Density-matrix conditions for a seven-site cluster with 13 bonds in the Hubbard model

The seven sites have one orbital each, and the 13 bonds are 1–2–3–4–5–6, 1–6, 1–7, 2–6, 2–7, 3–5, 3–6, 3–7 and 4–7. The Hamiltonian is H = −t Σ hᵢⱼ + U Σ nᵢ↑nᵢ↓, where hᵢⱼ = Σσ (c†ᵢσ cⱼσ + h.c.) hops along a bond. Here t = 1 and U = 4, so energies are in units of t.

We bound E₀, the lowest energy of this finite lattice model with five electrons and any spin, by minimizing ⟨H⟩ under conditions that every two-electron density matrix obeys. The dual solutions are verified in interval arithmetic.

Bounds are rounded outwards (lower ones down, upper ones up). Gaps, gains and their percentages come from the printed numbers.

The one-electron levels are −3.826, −1.271, −0.618, 0.523, 1.574, 1.618 and 2, so five free electrons leave an open shell, with one in the orbital at −0.618. The best determinant found gives E₀ ≤ −7.705 and a Lanczos vector of spin 1/2 over 735 determinants gives E₀ ≤ −8.491, a correlation energy of 0.786.

Averaged over spin rotations and the symmetry (4↔5, 6↔7), the one- and two-electron density matrices have 365 distinct entries, which fix ⟨H⟩ and are tied by ⟨Σnᵢ⟩ = 5 and ⟨c†c(Σnᵢ − 5)⟩ = 0. Condition D asks for ⟨A†A⟩ ≥ 0 for every combination A of products cc, which gives blocks of 28 singlet and 21 triplet pairs. Alone, it lets all 10 electron pairs take the ground state of two electrons with the one-body terms divided by 4. That energy is at least −1.6914 for a singlet and −1.2742 for a triplet, so E₀ ≥ 10×(−1.6914) = −16.9140. This puts 4.63 electrons in one orbital.

Q does the same for c†c†, and G for c†c less a constant, with 49 charge and 49 spin operators. T1 and T2 ask for ⟨A†A + AA†⟩ ≥ 0 with A made of ccc or of c†cc, in which three-electron terms cancel; T2 has 343 spin-½ and 147 spin-3/2 operators. Symmetry splits the blocks further.

conditions | largest block | seconds | E₀ ≥ | gap/correlation energy
DQ | 18 | 0.1 | −9.501 | 128%
DG | 29 | 0.2 | −8.758 | 34%
DQG | 29 | 0.3 | −8.731 | 31%
DQG + T1 | 60 | 0.7 | −8.657 | 21%
DQG + T2 terms within a bond | 50 | 0.4 | −8.731 | 31%
DQG + T2 terms on any two sites | 77 | 0.5 | −8.712 | 28%
DQG + T1 + T2 | 185 | 3.4 | −8.556 | 8.3%
DQG at Sᶻ = ½, without the spin average | 57 | 1.4 | −8.622 | 17%

The optima found violate the missing conditions by these lowest eigenvalues, for A with a unit vector of coefficients over distinct products of spin orbitals.

optimum | Q (singlet, triplet) | G (charge, spin) | T1 (spin ½, 3/2) | T2 (spin ½, 3/2)
D | −1.4, −1.4 | −0.76, −6.9 | −1.4, −1.4 | −6.9, −6.9
DQ | imposed | −0.11, −0.18 | −0.072, −0.046 | −0.20, −0.21
DG | −0.059, ≥ 0 | imposed | −0.066, −0.0028 | −0.085, −0.018
DQG | imposed | imposed | −0.025, −0.0060 | −0.035, −0.018
DQG + T1 | imposed | imposed | imposed | −0.013, −0.015

A most violated T2 operator at the DQG optimum has 2%, 54% and 44% of its weight on one, two and three sites. Of the 0.175 that T1 and T2 gain together, T1 alone brings 42% and T2 within bonds 0%. Taking one block out of DQG lowers its unrounded bound by 0.417 for D's singlets, 0.263 for G's spin block, 0.041 for G's charge block, 0.027 for Q's singlets and 0.020 for D's triplets, and by under 0.001 for Q's triplets. Some of the uncertified optimal moments compare with the symmetry-averaged trial state's as follows.

moment | DQ | DQG | all five | trial state
⟨n₁⟩ | 0.730 | 0.732 | 0.733 | 0.736
⟨n₂⟩ | 0.690 | 0.670 | 0.679 | 0.683
⟨n₃⟩ | 0.663 | 0.651 | 0.647 | 0.646
⟨n₄⟩ | 0.747 | 0.747 | 0.738 | 0.736
⟨n₆⟩ | 0.711 | 0.727 | 0.732 | 0.732
⟨n₁↑n₁↓⟩ | 0.023 | 0.045 | 0.052 | 0.056
⟨n₂↑n₂↓⟩ | 0.020 | 0.044 | 0.051 | 0.055
⟨n₃↑n₃↓⟩ | 0.017 | 0.042 | 0.050 | 0.054
⟨n₄↑n₄↓⟩ | 0.024 | 0.050 | 0.056 | 0.060
⟨n₆↑n₆↓⟩ | 0.011 | 0.032 | 0.044 | 0.048
⟨h₁₂⟩ | 1.218 | 1.161 | 1.185 | 1.209
⟨h₁₆⟩ | 0.709 | 0.678 | 0.681 | 0.687
⟨h₂₃⟩ | 0.339 | 0.400 | 0.393 | 0.371
⟨h₂₆⟩ | 0.816 | 0.795 | 0.796 | 0.802
⟨h₃₄⟩ | 1.051 | 1.009 | 1.021 | 1.038
⟨S₁·S₂⟩ | −0.372 | −0.237 | −0.246 | −0.252
⟨S₁·S₆⟩ | −0.127 | −0.089 | −0.079 | −0.076
⟨S₂·S₃⟩ | −0.020 | −0.027 | −0.023 | −0.018
⟨S₂·S₆⟩ | −0.175 | −0.106 | −0.101 | −0.098
natural occupation 2 | 1.904 | 1.807 | 1.806 | 1.841
natural occupation 3 | 0.885 | 0.974 | 0.998 | 0.997
natural occupation 4 | 0.093 | 0.126 | 0.114 | 0.102

As U varies, the first three rungs give these lower bounds.

U | best determinant | trial spin | E₀ ≤ | DQ | DG | DQG | last gap/correlation energy
−4 | −14.383 | 1/2 | −15.262 | −41.962 | −16.261 | −16.240 | 111%
1 | −9.991 | 1/2 | −10.053 | −10.215 | −10.080 | −10.077 | 39%
2 | −9.188 | 1/2 | −9.427 | −9.874 | −9.516 | −9.507 | 33%
4 | −7.705 | 1/2 | −8.491 | −9.501 | −8.758 | −8.731 | 31%
8 | −5.960 | 1/2 | −7.408 | −9.173 | −8.019 | −7.979 | 39%
16 | −4.637 | 1/2 | −6.496 | −8.936 | −7.505 | −7.455 | 52%